Spin conditions in density-matrix bounds: BeOH with Be–O–H at 120°, (5e, 5o)

The model geometry is linear, with these bond lengths in Å: Be–O 1.40; O–H 0.95. From there the angle Be–O–H is set to 120°. H is the Coulomb Hamiltonian of 5 electrons in the 5 natural orbitals of a ²A′ CASSCF/STO-3G solution, with 4 inner orbitals (4 a′) kept full. This finite model is defined by its integrals in double precision, and its lower bounds say nothing about the continuum.

Orbitals (Cs labels; main atomic weights):
1 (a′): on O; O 2p 83%
2 (a″): O 2pπ
3 (a′): on Be; Be 2s 76%, Be 2p 20%
4 (a″): Be 2pπ
5 (a′): on Be; Be 2p 78%, Be 2s 11%

The determinant Φ with occupations |22100⟩ and unpaired spins up lies at −88.8587 hartree. E is H's lowest doublet eigenvalue, in millihartree (mEh) from there, and −E will be called the correlation energy. How much does each way of imposing the spin tighten the lower bound, and can the bounds order the doublet and the quartet of this H?

Energy bounds are rounded outwards (lower ones down, upper ones up). The gaps and percentages that follow come from the printed numbers.

⟨H⟩ is linear in the one- and two-electron density matrices (the moments), so its minimum under conditions that every state obeys is a lower bound, here certified in interval arithmetic. The minimizing moments are called the optimum. With annihilators a, occupations n = a†a and their total N, ⟨B†B⟩ ≥ 0 for any linear combination B of monomials aa (D), a†a† (Q) or a†a (G). For aaa (T1) or a†aa (T2), the three-electron terms cancel in ⟨B†B + BB†⟩ ≥ 0. T2′ is ⟨B†B + CC†⟩ ≥ 0, where C is of type a†aa and B adds single annihilators to it.

Full CI (39 ²A′ functions) gives a state Ψ with the leading weights |22100⟩ 0.964, |11111⟩ 0.0099, |20120⟩ 0.0087, |21110⟩ 0.0068, |02102⟩ 0.0036, |21011⟩ 0.0017 and occupations 1.977, 1.959, 1.000, 0.042, 0.022. Ψ proves E ≤ −38.480 and is numerically exact, so a lower bound's gap to that is its own slack. The lowest quartet (⁴A′, led by |21110⟩ 0.946, |11111⟩ 0.027) is at most 218.099 and the lowest sextet (⁶A′, led by |11111⟩ 1.00) is at most 959.9.

With only ⟨X(N − 5)⟩ = 0, for X = 1 or a†a, every spin is admitted. ⟨X(S_z − 1/2)⟩ = 0 admits every S ≥ 1/2. ⟨S²⟩ = 3/4 can also be put on spin-averaged moments. One can also fix ⟨S²⟩ together with any S_z of the doublet. In the top component, S_z = 1/2, which is Ψ's and has 3 ↑ and 2 ↓ electrons, ⟨S₋S₊⟩ = 3/4 − 1/2×3/2 = 0, so ⟨XS₊⟩ = 0 as well.

Lower bounds on E, with gaps over the correlation energy:
imposed | moments | DQG | DQG+T1 | DQG+T1+T2′ | seconds | ⟨S²⟩ at DQG
no spin | 106 | −42.70 (11%) | −39.445 (2.5%) | −38.663 (0.48%) | 0.08/0.1/0.3 | 0.72
S², averaged | 106 | −42.53 (11%) | −39.401 (2.4%) | −38.661 (0.47%) | 0.08/0.1/0.4 | 0.75
S_z = 1/2 alone | 249 | −39.453 (2.5%) | −38.790 (0.81%) | −38.489 (0.023%) | 0.2/0.3/1.5 | 0.75
S², S_z = 1/2, S₊ | 249 | −39.420 (2.4%) | −38.785 (0.79%) | −38.489 (0.023%) | 0.2/0.4/1.5 | 0.75

The top component closes 77% of the averaged DQG gap.

Even in the top component, the DQG optimum violates T1, for example on orbitals 2 [O 2pπ], 3 [on Be] and 4 [Be 2pπ]. Take B₁ = a₄↓a₄↑a₃↓ and B₂ = a₄↓a₃↑a₂↓ (braces are anticommutators).
rounded mean of | Ψ | DQG
{B₁†, B₁} = n₃↓n₄↑n₄↓ + (1−n₃↓)(1−n₄↑)(1−n₄↓) = 1 − n₃↓ − n₄↑ − n₄↓ + n₃↓n₄↑ + n₃↓n₄↓ + n₄↑n₄↓ | 0.9684 | 0.9671
{B₂†, B₂} = n₂↓n₃↑n₄↓ + (1−n₂↓)(1−n₃↑)(1−n₄↓) | 0.0050 | 0.0043
{B₁†, B₂} = [n₄↓ + (1−n₄↓)]a†₃↓a†₄↑a₃↑a₂↓ = a†₃↓a†₄↑a₃↑a₂↓ | −0.0659 | −0.0686
In the last column the cross term's size exceeds the Cauchy–Schwarz limit √(0.9671×0.0043) = 0.0645. For B = B₁ + 12B₂, ⟨B†B + BB†⟩ = 0.9671 + 144×0.0043 − 24×0.0686 = −0.0601, against 0.1068 in Ψ. Alone, this 2×2 block gives E ≥ −39.402, closing 1.9% of the gap.

There too, the DQG optimum violates T2, for example on orbitals 1 [on O], 2 [O 2pπ], 3 [on Be], 4 [Be 2pπ] and 5 [on Be]. Take B₁ = a†₄↑a₂↓a₁↓, B₂ = a†₃↑a₃↓a₁↓ and B₃ = a†₃↑a₅↓a₁↓.
rounded mean of | Ψ | DQG
{B₁†, B₁} = n₁↓n₂↓(1−n₄↑) + (1−n₁↓)(1−n₂↓)n₄↑ = n₄↑ + n₁↓n₂↓ − n₁↓n₄↑ − n₂↓n₄↑ | 0.9651 | 0.9648
{B₂†, B₂} = n₁↓(1−n₃↑)n₃↓ + (1−n₁↓)n₃↑(1−n₃↓) | 0.0143 | 0.0133
{B₃†, B₃} = n₁↓(1−n₃↑)n₅↓ + (1−n₁↓)n₃↑(1−n₅↓) | 0.0028 | 0.0017
{B₁†, B₂} = −[n₁↓ + (1−n₁↓)]a†₂↓a†₃↑a₄↑a₃↓ = −a†₂↓a†₃↑a₄↑a₃↓ | 0.0659 | 0.0686
{B₁†, B₃} = [n₁↓ + (1−n₁↓)]a†₂↓a†₃↑a₅↓a₄↑ = a†₂↓a†₃↑a₅↓a₄↑ | −0.0125 | −0.0101
{B₂†, B₃} = [n₁↓(1−n₃↑) − (1−n₁↓)n₃↑]a†₃↓a₅↓ = (n₁↓ − n₃↑)a†₃↓a₅↓ | 0.0038 | 0.0041
For B = B₁ − 8B₂ + 15B₃, the last column gives ⟨B†B + BB†⟩ = 0.9648 + 64×0.0133 + 225×0.0017 − 16×0.0686 − 30×0.0101 − 240×0.0041 = −0.1861, against 0.1689 in Ψ. Alone, this 3×3 block gives E ≥ −39.377, closing 4.6% of the gap.

With averaged moments, the DQG optimum violates T1, for example on orbitals 3 [on Be] and 4 [Be 2pπ]. For B = a₄↑a₃↓a₃↑, {B†, B} = n₃↑n₃↓n₄↑ + (1−n₃↑)(1−n₃↓)(1−n₄↑) = 1 − n₃↑ − n₃↓ − n₄↑ + n₃↑n₃↓ + n₃↑n₄↑ + n₃↓n₄↑ has the mean 0.002 in the averaged Ψ, but −0.003 in that optimum.

The quartet is bounded with averaged moments and ⟨S²⟩ = 15/4. With the top component's bounds and the two trial energies, that encloses its height above the doublet.
conditions | quartet ≥ | at least | at most
DQG | 215.87 | 215.87 − (−38.480) = 254.350 | 218.099 − (−39.420) = 257.519
DQG+T1 | 217.114 | 217.114 − (−38.480) = 255.594 | 218.099 − (−38.785) = 256.884
DQG+T1+T2′ | 217.935 | 217.935 − (−38.480) = 256.415 | 218.099 − (−38.489) = 256.588
DQG proves that the doublet is the lower of the two in these orbitals, and the last rung pins the splitting to a width of 0.173, or 0.067% of the trial energies' difference.